Uncertainty principles compared for a linear-plus-quartic potential on the half-line

A particle on the half-line x > 0, with ψ(0) = 0, has H = −d²/dx² + V with V = 4x⁴ + x (ħ²/2m = 1). E₀ is its lowest energy. Find which inequalities for the kinetic energy T bound E₀, and how well.

Bounds are rounded outwards (lower ones down, upper ones up). Gaps and percentages come from the rounded numbers as printed.

Writing ψ = xf(x) makes f a radial function in 3 dimensions, with ∇²f = f″ + 2f′/x and weight x².

The radial field x^q has divergence (q + 2)x^(q − 1), so Cauchy–Schwarz gives 4T⟨x^(2q)⟩ ≥ (q + 2)²⟨x^(q − 1)⟩². The power means ⟨x^k⟩^(1/k) grow with k.

Hardy, q = −1. T ≥ (1/4)⟨1/x²⟩, so H ≥ U = 4x⁴ + x + 1/(4x²), and
  x²(U − 27/16) = 4x⁶ + x³ − 27x²/16 + 1/4 = x(x − 1/2)²(4x³ + 4x² + 3x + 3) + (9/16)(x − 2/3)² ≥ 0
gives E₀ ≥ 27/16 > 1.68.

Coulomb, q = 0. With s = 1/⟨1/x⟩, T ≥ 1/s², while ⟨x⁴⟩ ≥ s⁴ and ⟨x⟩ ≥ s. So ⟨H⟩ ≥ F = 4s⁴ + s + 1/s², and
  s²(F − 18/5) = 4s⁶ + s³ − 18s²/5 + 1 = s(s − 2/3)²(4s³ + 16s²/3 + 16s/3 + 155/27) + (682/405)(s − 25/33)² + 269/8019 ≥ 0
gives E₀ ≥ 18/5 = 3.6.

Intermediate, q = 1/2. With s = ⟨x⟩, ⟨1/√x⟩² ≥ 1/s and T ≥ 25/(16s²), while ⟨x⁴⟩ ≥ s⁴ and ⟨x⟩ = s. So ⟨H⟩ ≥ F = 4s⁴ + s + 25/(16s²), and
  s²(F − 19/4) = 4s⁶ + s³ − 19s²/4 + 25/16 = (s − 3/4)²(4s⁴ + 6s³ + 27s²/4 + 31s/4 + 959/400) + (1089/1600)(s − 37/66)² ≥ 0
gives E₀ ≥ 19/4 = 4.75.

Heisenberg, q = 1. With s = √⟨x²⟩, T ≥ 9/(4s²). But ⟨x⟩ ≤ s points the wrong way for x, so the minimum of 4s⁴ + s + 9/(4s²), about 5.953, is not shown to be a bound.

Upper bound. The mean energy of any trial state is at least E₀. The state f = e^(−a²x²/2) has ⟨xⁿ⁺²⟩/⟨xⁿ⟩ = (n + 3)/(2a²) and ⟨x⟩ = 2/(√π·a), and kinetic energy 3a²/2. So ⟨H⟩ = 3a²/2 + 15/a⁴ + 2/(√π·a), which has a minimum near a = 1.67, and a = 5/3 gives E₀ ≤ 25/6 + 243/125 + 6/(5√π) < 6.79.

So 4.75 ≤ E₀ ≤ 6.79, a gap of 30% of the zero-point energy. Numerically (uncertified) E₀ ≈ 6.726. On the same scale the lower bounds 1.68, 3.60 and 4.75 miss it by 75%, 46% and 29%, and the upper by 0.95%.